Envelope bounds from Coulomb and oscillator tangents

(a) A particle in two dimensions has H = −∇² + V with V = 2r² + (1/2) ln r (ħ²/2m = 1). E(n, ℓ) is the level with n radial nodes and angular momentum ℓ. Enclose E(0, 4), E(0, 8) and E(1, 5).
(b) As in (a), with V = 2r² + 8 ln r.

Bounds are rounded outwards (lower ones down, upper ones up). Percentage gaps come from the rounded numbers as printed.

(a) Here V′ = 4r + 1/(2r), and
  (r²V′)′ = 12r² + 1/2 ≥ 0
  (V′/r)′ = −1/r³ ≤ 0
So V is convex in −1/r and concave in r². It lies above each tangent A − Z/r, with levels A − Z²/(2n + 2ℓ + 1)², and below each tangent B + ω²r², with levels B + ω(4n + 2ℓ + 2).

E(0, 4). The best Coulomb contact solves r³V′ = 81/2, near r = 1.77. At r = 7/4, Z = r²V′ = 357/16 and A = V + rV′ = 151/8 + ln(7/4)/2, so E ≥ 151/8 + ln(7/4)/2 − (119/48)² > 13.00. For the oscillator r³V′ = 50 near 1.86. At r = 9/5, ω² = V′/(2r) = 673/324 and B = V − rV′/2 = ln(9/5)/2 − 1/4, so E ≤ ln(9/5)/2 − 1/4 + 10√(673/324) < 14.46.

E(0, 8). The best Coulomb contact solves r³V′ = 289/2, near r = 2.44. At r = 12/5, Z = r²V′ = 7062/125 and A = V + rV′ = 1753/50 + ln(12/5)/2, so E ≥ 1753/50 + ln(12/5)/2 − (7062/2125)² > 24.45. For the oscillator r³V′ = 162 near 2.51. At r = 5/2, ω² = V′/(2r) = 51/25 and B = V − rV′/2 = ln(5/2)/2 − 1/4, so E ≤ ln(5/2)/2 − 1/4 + 18√(51/25) < 25.92.

E(1, 5). The best Coulomb contact solves r³V′ = 169/2, near r = 2.13. At r = 11/5, Z = r²V′ = 10923/250 and A = V + rV′ = 1477/50 + ln(11/5)/2, so E ≥ 1477/50 + ln(11/5)/2 − (10923/3250)² > 18.63. For the oscillator r³V′ = 128 near 2.37. At r = 5/2, ω² = V′/(2r) = 51/25 and B = V − rV′/2 = ln(5/2)/2 − 1/4, so E ≤ ln(5/2)/2 − 1/4 + 16√(51/25) < 23.07.

The bounds, and their gap as a share of the state's kinetic energy, are
level | lower | upper | numerical (uncertified) | kinetic energy (uncertified) | gap
E(0, 4) | 13.00 | 14.46 | 14.430 | 7.20 | 20%
E(0, 8) | 24.45 | 25.92 | 25.903 | 12.9 | 11%
E(1, 5) | 18.63 | 23.07 | 23.007 | 11.4 | 39%

(b) Here V′ = 4r + 8/r, and
  (r²V′)′ = 12r² + 8 ≥ 0
  (V′/r)′ = −16/r³ ≤ 0
So V is convex in −1/r and concave in r².

E(0, 4). The best Coulomb contact solves r³V′ = 81/2, near r = 1.53. At r = 3/2, Z = r²V′ = 51/2 and A = V + rV′ = 43/2 + 8 ln(3/2), so E ≥ 43/2 + 8 ln(3/2) − (17/6)² > 16.71. For the oscillator r³V′ = 50 near 1.64. At r = 5/3, ω² = V′/(2r) = 86/25 and B = V − rV′/2 = 8 ln(5/3) − 4, so E ≤ 8 ln(5/3) − 4 + 10√(86/25) < 18.64.

E(0, 8). The best Coulomb contact solves r³V′ = 289/2, near r = 2.26. At r = 9/4, Z = r²V′ = 1017/16 and A = V + rV′ = 307/8 + 8 ln(9/4), so E ≥ 307/8 + 8 ln(9/4) − (1017/272)² > 30.88. For the oscillator r³V′ = 162 near 2.33. At r = 7/3, ω² = V′/(2r) = 134/49 and B = V − rV′/2 = 8 ln(7/3) − 4, so E ≤ 8 ln(7/3) − 4 + 18√(134/49) < 32.55.

E(1, 5). The best Coulomb contact solves r³V′ = 169/2, near r = 1.92. At r = 2, Z = r²V′ = 48 and A = V + rV′ = 32 + 8 ln 2, so E ≥ 32 + 8 ln 2 − (48/13)² > 23.91. For the oscillator r³V′ = 128 near 2.18. At r = 7/3, ω² = V′/(2r) = 134/49 and B = V − rV′/2 = 8 ln(7/3) − 4, so E ≤ 8 ln(7/3) − 4 + 16√(134/49) < 29.24.

The bounds, and their gap as a share of the state's kinetic energy, are
level | lower | upper | numerical (uncertified) | kinetic energy (uncertified) | gap
E(0, 4) | 16.71 | 18.64 | 18.195 | 9.36 | 21%
E(0, 8) | 30.88 | 32.55 | 32.311 | 14.9 | 11%
E(1, 5) | 23.91 | 29.24 | 28.357 | 13.5 | 39%